Local energies for atoms coupled to cavities on a graph of eight sites and ten bonds

The bonds ⟨ij⟩ are 1–2, 1–3, 2–3, 3–4, 3–5, 4–6, 5–6, 6–7, 6–8, 7–8. N bosonic excitations hop by −Σ t(bᵢ†bⱼ + bⱼ†bᵢ). On sites 1, 2, 4, 5, 7 and 8 a two-level atom holds at most one, at energy δ, and elsewhere a cavity holds any number, at energy 0. Enclose the lowest eigenvalue E₀ for
  (a) N = 2; t = 1; δ = −1
  (b) N = 2; t = 2; δ = 1
  (c) N = 2; t = 1; δ = 4

Bounds are rounded outwards (lower ones down, upper ones up). Percentages come from the rounded numbers as printed.

(a) Use the symmetric wavefunction ψ of the N positions, labelled by the sites' occupations. A hop from a site with n bosons then carries a factor n. No off-diagonal element is positive, so by Perron–Frobenius some ground state is nonnegative and has every symmetry. Up to the site permutations (1 7 2 8)(3 6), (1 2) and (4 5), the amplitudes (with their weights) are ψ₁ on 11000000 (4), ψ₂ on 10100000 (8), ψ₃ on 10010000 (16), ψ₄ on 10000100 (8), ψ₅ on 10000010 (8), ψ₆ on 00200000 (2), ψ₇ on 00110000 (8), ψ₈ on 00100100 (2), ψ₉ on 00011000 (2). The weight w counts the configurations that share an amplitude, times N!/Π nᵢ!. H is symmetric for the squared norm Σ wψ², and ⟨H⟩ = Σ wψ(Hψ)/Σ wψ². On the amplitudes, H acts as
  (Hψ)₁ = −2ψ₁ − 2ψ₂
  (Hψ)₂ = −ψ₁ − 2ψ₂ − 2ψ₃ − ψ₆
  (Hψ)₃ = −ψ₂ − 3ψ₃ − ψ₄ − ψ₇
  (Hψ)₄ = −2ψ₃ − 2ψ₄ − 2ψ₅ − ψ₈
  (Hψ)₅ = −2ψ₄ − 4ψ₅
  (Hψ)₆ = −4ψ₂ − 4ψ₇
  (Hψ)₇ = −2ψ₃ − ψ₆ − ψ₇ − ψ₈ − ψ₉
  (Hψ)₈ = −4ψ₄ − 4ψ₇
  (Hψ)₉ = −4ψ₇ − 2ψ₉
The row sums are −4, −6, −6, −7, −6, −8, −6, −8, −6, so E₀ ≥ −8 (Gershgorin).

For any positive ψ, the lowest level is a weighted average of the entry-by-entry ratios Hψ/ψ, as the overlap of ψ with that nonnegative ground state shows. So the least ratio is a lower bound (Barta), while ⟨H⟩ is an upper bound. ψ = (2, 3, 3, 4, 3, 5, 4, 5, 4) gives Hψ = (−10, −19, −20, −25, −20, −28, −24, −32, −24), with ratios of about −5, −6.33, −6.67, −6.25, −6.67, −5.6, −6, −6.4, −6. The least gives E₀ ≥ −20/3 ≥ −6.6667, and ⟨H⟩ = (−80 − 456 − 960 − 800 − 480 − 280 − 768 − 320 − 192)/(16 + 72 + 144 + 128 + 72 + 50 + 128 + 50 + 32) = −1084/173 ≤ −6.2658.

ψ = (5, 10, 11, 15, 13, 14, 12, 17, 11) gives Hψ = (−30, −61, −70, −95, −82, −88, −76, −108, −70), with ratios of about −6, −6.1, −6.36, −6.33, −6.31, −6.29, −6.33, −6.35, −6.36. The least gives E₀ ≥ −70/11 ≥ −6.3637, and ⟨H⟩ = (−600 − 4880 − 12320 − 11400 − 8528 − 2464 − 7296 − 3672 − 1540)/(100 + 800 + 1936 + 1800 + 1352 + 392 + 1152 + 578 + 242) ≤ −6.3098.

Hence −6.3637 ≤ E₀ ≤ −6.3098, a gap of 1.3% of the trial energy's depth below the best unsymmetrized configuration (at −2). Numerically (uncertified) E₀ ≈ −6.3122, so the lower bound has 96% of the slack.

(b) Now
  (Hψ)₁ = 2ψ₁ − 4ψ₂
  (Hψ)₂ = −2ψ₁ − ψ₂ − 4ψ₃ − 2ψ₆
  (Hψ)₃ = −2ψ₂ − 2ψ₄ − 2ψ₇
  (Hψ)₄ = −4ψ₃ − ψ₄ − 4ψ₅ − 2ψ₈
  (Hψ)₅ = −4ψ₄ − 2ψ₅
  (Hψ)₆ = −8ψ₂ − 8ψ₇
  (Hψ)₇ = −4ψ₃ − 2ψ₆ + ψ₇ − 2ψ₈ − 2ψ₉
  (Hψ)₈ = −8ψ₄ − 8ψ₇
  (Hψ)₉ = −8ψ₇ + 2ψ₉
The row sums are −2, −9, −6, −11, −6, −16, −9, −16, −6, so E₀ ≥ −16.

ψ = (1, 2, 2, 3, 2, 4, 3, 5, 2) gives Hψ = (−6, −20, −16, −29, −16, −40, −27, −48, −20), with ratios of about −6, −10, −8, −9.67, −8, −10, −9, −9.6, −10. The least gives E₀ ≥ −10, and ⟨H⟩ = (−24 − 320 − 512 − 696 − 256 − 320 − 648 − 480 − 80)/(4 + 32 + 64 + 72 + 32 + 32 + 72 + 50 + 8) = −556/61 ≤ −9.1147.

ψ = (4, 9, 7, 11, 6, 18, 12, 20, 9) gives Hψ = (−28, −81, −64, −103, −56, −168, −110, −184, −78), with ratios of about −7, −9, −9.14, −9.36, −9.33, −9.33, −9.17, −9.2, −8.67. The least gives E₀ ≥ −103/11 ≥ −9.3637, and ⟨H⟩ = (−448 − 5832 − 7168 − 9064 − 2688 − 6048 − 10560 − 7360 − 1404)/(64 + 648 + 784 + 968 + 288 + 648 + 1152 + 800 + 162) ≤ −9.1715.

Hence −9.3637 ≤ E₀ ≤ −9.1715, a gap of 2.1% of the trial energy's depth below the best unsymmetrized configuration (at 0). Numerically E₀ ≈ −9.1817, so the lower bound has 95% of the slack.

(c) Now
  (Hψ)₁ = 8ψ₁ − 2ψ₂
  (Hψ)₂ = −ψ₁ + 3ψ₂ − 2ψ₃ − ψ₆
  (Hψ)₃ = −ψ₂ + 7ψ₃ − ψ₄ − ψ₇
  (Hψ)₄ = −2ψ₃ + 3ψ₄ − 2ψ₅ − ψ₈
  (Hψ)₅ = −2ψ₄ + 6ψ₅
  (Hψ)₆ = −4ψ₂ − 4ψ₇
  (Hψ)₇ = −2ψ₃ − ψ₆ + 4ψ₇ − ψ₈ − ψ₉
  (Hψ)₈ = −4ψ₄ − 4ψ₇
  (Hψ)₉ = −4ψ₇ + 8ψ₉
The row sums are 6, −1, 4, −2, 4, −8, −1, −8, 4, so E₀ ≥ −8.

ψ = (1, 2, 1, 2, 1, 5, 2, 5, 1) gives Hψ = (4, −2, 1, −3, 2, −16, −5, −16, 0), with ratios 4, −1, 1, −1.5, 2, −3.2, −2.5, −3.2, 0. The least gives E₀ ≥ −16/5 = −3.2, and ⟨H⟩ = (16 − 32 + 16 − 48 + 16 − 160 − 80 − 160)/(4 + 32 + 16 + 32 + 8 + 50 + 32 + 50 + 2) = −216/113 ≤ −1.9115.

ψ = (1, 4, 2, 4, 1, 16, 6, 16, 3) gives Hψ = (0, −9, 0, −10, −2, −40, −15, −40, 0), with ratios 0, −2.25, 0, −2.5, −2, −2.5, −2.5, −2.5, 0. The least gives E₀ ≥ −5/2 = −2.5, and ⟨H⟩ = (−288 − 320 − 16 − 1280 − 720 − 1280)/(4 + 128 + 64 + 128 + 8 + 512 + 288 + 512 + 18) = −1952/831 ≤ −2.3489.

Hence −2.5 ≤ E₀ ≤ −2.3489, a gap of 6.4% of the trial energy's depth below the best unsymmetrized configuration (at 0). Numerically E₀ ≈ −2.3846, so the lower bound has 76% of the slack.